A one-dimensional mixture of two Bose gases and one Fermi gas with contact repulsion

Spinless particles fill an infinite line, with ħ = 1, total density 1 and pair potentials λc δ(x − x′). We bound the ground-state energy per particle, E, at λ = 0.02, 0.2, 0.5 and 5.

Species | Density | Mass | c with A | c with B | c with C
A (boson) | 0.3 | 1 | 6 | 2 | 0
B (boson) | 0.6 | 1 | 2 | 4 | 1
C (fermion) | 0.1 | 1 | 0 | 1 | –

Bounds on E and e(γ) are rounded outwards (lower ones down, upper ones up). Gaps come from the printed numbers.

A Lieb–Liniger gas of density n, inverse mass μ and coupling g has the energy density μn³e(γ)/2, with γ = g/(μn). Here e rises from γ at weak coupling to π²/3, and is enclosed from its integral equation, at the unrounded γ. The lowest state of any symmetry is bosonic, so this is a lower bound for any set of species that share μ and g. Split H into such pieces, where the μ's of those that hold a species add to at most its 1/mass, and the g's of those that hold a pair to at most its λc. The pieces' energies add to a lower bound. Like fermions never meet, so their coupling counts as ∞.

λ | Piece | n | μ | g | γ | e(γ) ≥ | Energy
0.02 | AB | 0.9 | 0.53 | 0.04 | 0.0839 | 0.074006 | 0.014297
0.02 | BC | 0.7 | 0.16 | 0.02 | 0.179 | 0.14860 | 0.004078
0.02 | A | 0.3 | 0.47 | 0.08 | 0.567 | 0.40660 | 0.002580
0.02 | B | 0.6 | 0.31 | 0.02 | 0.108 | 0.093310 | 0.003124
0.02 | C | 0.1 | 0.84 | ∞ | ∞ | 3.2898 | 0.001382
So E ≥ 0.02546.
0.2 | AB | 0.9 | 0.53 | 0.4 | 0.839 | 0.5574 | 0.10768
0.2 | BC | 0.7 | 0.25 | 0.2 | 1.14 | 0.7071 | 0.03032
0.2 | A | 0.3 | 0.47 | 0.8 | 5.67 | 1.872 | 0.01188
0.2 | B | 0.6 | 0.22 | 0.2 | 1.52 | 0.8684 | 0.02063
0.2 | C | 0.1 | 0.75 | ∞ | ∞ | 3.289 | 0.00123
So E ≥ 0.1717.
0.5 | AB | 0.9 | 0.59 | 1 | 1.88 | 1.009 | 0.2170
0.5 | BC | 0.7 | 0.23 | 0.5 | 3.11 | 1.379 | 0.0544
0.5 | A | 0.3 | 0.41 | 2 | 16.3 | 2.617 | 0.0145
0.5 | B | 0.6 | 0.18 | 0.5 | 4.63 | 1.705 | 0.0331
0.5 | C | 0.1 | 0.77 | ∞ | ∞ | 3.289 | 0.0013
So E ≥ 0.320.
5 | AB | 0.9 | 1 | 10 | 11.1 | 2.383 | 0.8686
5 | C | 0.1 | 1 | ∞ | ∞ | 3.289 | 0.0016
So E ≥ 0.870. Unused coupling: AA 20, BB 10, BC 5.

From above, a group of species shares one Lieb–Liniger wavefunction, with μ averaged over its particles and g over its pairs. Groups that overlap are independent, and add the mean field λc n n′ for each two of their species. Separate domains divide the line; n is then the density inside one, and its energy is weighted by its share.

λ | Group | Domain (share) | n | μ | g | γ | e(γ) ≤ | Energy
0.02 | A | 1 (1) | 0.3 | 1 | 0.12 | 0.400 | 0.30292 | 0.004089
0.02 | B | 1 (1) | 0.6 | 1 | 0.08 | 0.133 | 0.11383 | 0.012294
0.02 | C | 1 (1) | 0.1 | 1 | ∞ | ∞ | 3.2899 | 0.001645
Mean field adds 0.008400, so E ≤ 0.02643.
0.2 | A | 1 (1) | 0.3 | 1 | 1.2 | 4.00 | 1.585 | 0.02140
0.2 | B | 1 (1) | 0.6 | 1 | 0.8 | 1.33 | 0.7925 | 0.08559
0.2 | C | 1 (1) | 0.1 | 1 | ∞ | ∞ | 3.290 | 0.00165
Mean field adds 0.08400, so E ≤ 0.1927.
0.5 | AB | 1 (1) | 0.9 | 1 | 5/3 | 1.85 | 0.9978 | 0.3637
0.5 | C | 1 (1) | 0.1 | 1 | ∞ | ∞ | 3.290 | 0.0016
Mean field adds 0.0300, so E ≤ 0.396.
5 | A | 1 (0.34) | 15/17 | 1 | 30 | 34.0 | 2.936 | 0.3429
5 | C | 1 (0.34) | 5/17 | 1 | ∞ | ∞ | 3.290 | 0.0142
5 | B | 2 (0.66) | 10/11 | 1 | 20 | 22.0 | 2.769 | 0.6865
So E ≤ 1.044.

Method | λ = 0.02 | λ = 0.2 | λ = 0.5 | λ = 5
E ≥, pieces of one species (0.02 s per λ) | 0.01802 | 0.1086 | 0.187 | 0.360
E ≥, pieces of up to two species (0.04 s) | 0.02546 | 0.1717 | 0.320 | 0.870
E ≥, pieces of up to three species (0.04 s) | 0.02546 | 0.1717 | 0.320 | 0.870
E ≤, all independent | 0.02643 | 0.1927 | 0.398 | 2.461
E ≤, one group | 1.64494 | 1.6450 | 1.645 | 1.645
E ≤, all apart | 0.06484 | 0.3514 | 0.630 | 1.413
E ≤, best grouping | 0.02643 | 0.1927 | 0.396 | 1.044
best gap/upper bound | 3.7% | 11% | 19% | 17%